Casimir bounds for Mn₄Ni₂ as a 6-site fragment of the face-centred cubic lattice

Sites 1, 2 are Ni²⁺ (s = 1); sites 3, 4, 5, 6 are Mn²⁺ (s = 5/2). H = Σ J Sᵢ·Sⱼ over 9 bonds (model values, cm⁻¹):
J = 20 on 1–2
J = 12 on 2–5
J = 6 on 3–4, 3–5, 3–6, 4–5, 4–6
J = 4 on 2–3, 2–4
Bound E₀, the lowest of its 11,664 energies, by splitting H into solvable pieces.

Bounds are rounded outwards (lower ones down, upper ones up). Gaps, the slack and its shares come from the printed numbers.

If H is a sum of pieces, E₀ is at least the sum of their lowest eigenvalues. S(A) sums the spins on the sites A, so S(A)² = Σ s(s+1) + 2Σ Sᵢ·Sⱼ. Two such spins of sizes a and b, coupled to c (written a ⊗ b → c), have S(A)·S(B) = [c(c+1) − a(a+1) − b(b+1)]/2. Images are under (3 4).

Minimizing each bond, E₀ ≥ −20×1×(1 + 1) − 2×4×1×(5/2 + 1) − 12×1×(5/2 + 1) − 5×6×(5/2)×(5/2 + 1) = −372.5. That would need S₃·S(2,4,5,6) = −3.5 − 3×8.75 = −29.75, below its minimum −23.75.

A star is a site with some of its neighbours. A linear program shares the couplings among stars:
  3 S₃·S(4,5,6) ≥ −3×(5/2)×(15/2 + 1) = −63.75; likewise S₄·S(3,5,6)
  4 S₂·S(1,3) ≥ −4×1×(7/2 + 1) = −18; likewise S₂·S(1,4)
  12 S₂·S(1,5) ≥ −12×1×(7/2 + 1) = −54
  3 S₃·S(5,6) ≥ −3×(5/2)×(5 + 1) = −45; likewise S₄·S(5,6)
Pairs in several pieces get their full J: 12 + 2×4 = 20 on 1–2; 2×3 = 6 on 3–4, 3–5, 3–6 (and pairs equivalent by symmetry). So E₀ ≥ −2×63.75 − 2×18 − 54 − 2×45 = −307.5. No weights do better: ⟨Sᵢ·Sⱼ⟩ = −2 on 1–2; −2.5 on 2–3, 2–4, 2–5; −6.25 on 3–4; −7.5 on 3–5, 3–6, 4–5, 4–6 obeys all such inequalities at this energy. But it makes S(2,3,4,5)² = 28.25 + 2×(−3×2.5 − 6.25 − 2×7.5) = −29.25, below its minimum 0.75.

Adding triangles and tetrahedra:
  2 S(2,3,4,5)² ≥ 2×(1/2)×(3/2) = 1.5
  8 S₂·S(1,5) ≥ −8×1×(7/2 + 1) = −36
  S(3,4,5)² ≥ (1/2)×(3/2) = 0.75
  6 S₆·S(3,4) ≥ −6×(5/2)×(5 + 1) = −90
  12 S₁·S₂ ≥ −12×1×(1 + 1) = −24
Pairs in several pieces get their full J: 12 + 8 = 20 on 1–2; 8 + 4 = 12 on 2–5; 4 + 2 = 6 on 3–4, 3–5. Subtract the squares' s(s+1) terms, 2×2 + 9×8.75 = 82.75. So E₀ ≥ 1.5 − 36 + 0.75 − 90 − 24 − 82.75 = −230.5. Bicliques such as S(3,4)·S(2,5,6) gain nothing.

S(A)², S(B)² and S(A)·S(B) commute, so mixed pieces are solvable too, bonded or not:
  (51/20) S₂·S(1,3,4,5,6) + (13/20) S(1,3,4,5,6)² is least at 1 ⊗ 1 → 0: (51/20)×(−2) + (13/20)×2 = −19/5
  −(13/10) S₁·S(3,4,5,6) + (9/10) S(3,4,5,6)² is least at 1 ⊗ 0 → 1: −(13/10)×0 + (9/10)×0 = 0
  (29/10) S₅·S(2,3,4) + (29/40) S(2,3,4)² is least at 5/2 ⊗ 5 → 5/2: (29/10)×(−15) + (29/40)×30 = −87/4
  (19/4) S₂·S(1,5) + (13/20) S(1,5)² is least at 1 ⊗ 7/2 → 5/2: (19/4)×(−9/2) + (13/20)×(63/4) = −891/80
  (9/5) S₅·S(1,2) + (63/20) S(1,2)² is least at 5/2 ⊗ 1 → 3/2: (9/5)×(−7/2) + (63/20)×2 = 0
  −(31/10) S₅·S(1,6) + (51/40) S(1,6)² is least at 5/2 ⊗ 5/2 → 5: −(31/10)×(25/4) + (51/40)×(35/4) = −263/32
  −(51/20) S₆·S(1,2) + (16/5) S(1,2)² is least at 5/2 ⊗ 0 → 5/2: −(51/20)×0 + (16/5)×0 = 0
  (29/10) S₆·S(3,4) + (29/40) S(3,4)² is least at 5/2 ⊗ 5 → 5/2: (29/10)×(−15) + (29/40)×30 = −87/4
Pairs in several pieces get their full J: 32/5 + 63/10 + 19/4 + 51/20 = 20 on 1–2; 13/10 − 13/10 = 0 on 1–3; 9/5 + 2×13/10 − 13/10 − 31/10 = 0 on 1–5; 51/20 + 13/10 − 13/10 − 51/20 = 0 on 1–6; 51/20 + 29/20 = 4 on 2–3; 19/4 + 29/10 + 51/20 + 9/5 = 12 on 2–5; 51/20 − 51/20 = 0 on 2–6; 9/5 + 2×29/20 + 13/10 = 6 on 3–4; 29/10 + 9/5 + 13/10 = 6 on 3–5, 3–6; 9/5 + 13/10 − 31/10 = 0 on 5–6. Subtract the squares' s(s+1) terms, 16×2 + (441/40)×(35/4) = 4111/32. So E₀ ≥ −19/5 − 87/4 − 891/80 − 263/32 − 87/4 − 4111/32 = −1561/8.

Any state's mean energy bounds E₀ from above. A collinear state with 2, 3, 4 down frustrates 2–3, 2–4, 3–4 and gives −4×37.5 − 30 − 20 + 2×10 + 37.5 = −142.5. In a coupled state Sᵢ acts as gᵢS(A) (projection theorem), with g = 1 at first. Joining A to B adds the energy K times the product S(A)·S(B), where K = Σ J gᵢgⱼ over the bonds between them:
  S₃ with S₄, 5/2 ⊗ 5/2 → 4: product (20 − 8.75 − 8.75)/2 = 1.25, K = 6, energy 7.5; g scales by 1/2 and 1/2.
  S(3,4) with S₆, 4 ⊗ 5/2 → 3/2: product (3.75 − 20 − 8.75)/2 = −12.5, K = 2×6×(1/2) = 6, energy −75; g scales by (20 − 12.5)/3.75 = 2 and −1.
  S(3,4,6) with S₅, 3/2 ⊗ 5/2 → 1: product (2 − 3.75 − 8.75)/2 = −5.25, K = 2×6 = 12, energy −63; g scales by (3.75 − 5.25)/2 = −3/4 and 7/4.
  S₁ with S(3,4,5,6), 1 ⊗ 1 → 2: product (6 − 2 − 2)/2 = 1, K = 0, energy 0; g scales by 1/2 and 1/2.
  S(1,3,4,5,6) with S₂, 2 ⊗ 1 → 1: product (2 − 6 − 2)/2 = −3, K = 20×(1/2) + 2×4×(−3/8) + 12×(7/8) = 17.5, energy −52.5.
So E₀ ≤ 7.5 − 75 − 63 − 52.5 = −183, with S = 1.

method | certified E₀ | relative gap to −188.66
9 bonds | ≥ −372.50 | 97.4%
+ 38 stars | ≥ −307.50 | 63%
+ 6 triangles and tetrahedra | ≥ −230.50 | 22%
+ 6 bicliques | ≥ −230.50 | 22%
8 pieces as above | ≥ −195.13 | 3.4%
best mixed pieces found (<0.1 s) | ≥ −193.44 | 2.5%
SDP, ⟨O†O⟩ ≥ 0 for O linear in the spins (11 moments, <0.1 s) | ≥ −216.90 | 15%
SDP, O quadratic (87 moments, <0.1 s) | ≥ −189.35 | 0.37%
collinear | ≤ −142.50 | 24%
coupled | ≤ −183.00 | 3.0%
diagonalization (blocks ≤ 198, <0.1 s) | −188.67 to −188.66 | 0

Uncertified ⟨Sᵢ·Sⱼ⟩, averaged over images, in the ground state (coupled state in brackets): −1.81 (−1.50) on 1–2, 1.43 (1.13) on 2–3, −1.99 (−2.63) on 2–5, 6.25 (1.25) on 3–4, −7.30 (−5.25) on 3–5, −7.49 (−6.25) on 3–6. The last split's slack, −188.66 + 195.125 = 6.465, divides among its pieces by how far their means in that state (from unrounded correlations) exceed their minima:
piece | mean | minimum | share with images
4.75 S₂·S(1,5) + 0.65 S(1,5)² | −8.72 | −11.1375 | 37%
2.9 S₅·S(2,3,4) + 0.725 S(2,3,4)² | −20.74 | −21.75 | 16%
−3.1 S₅·S(1,6) + 1.275 S(1,6)² | −7.31 | −263/32 | 14%
1.8 S₅·S(1,2) + 3.15 S(1,2)² | 0.86 | 0 | 13%
−2.55 S₆·S(1,2) + 3.2 S(1,2)² | 0.64 | 0 | 10%
−1.3 S₁·S(3,4,5,6) + 0.9 S(3,4,5,6)² | 0.58 | 0 | 9%
2.9 S₆·S(3,4) + 0.725 S(3,4)² | −21.716 | −21.75 | 1%
2.55 S₂·S(1,3,4,5,6) + 0.65 S(1,3,4,5,6)² | −3.8 | −3.8 | 0%

Diagonalization finds S = 0 for the ground state, not the coupled state's 1. It puts other total spins, led by 1, above −186.75, so at least 1.91 cm⁻¹ higher.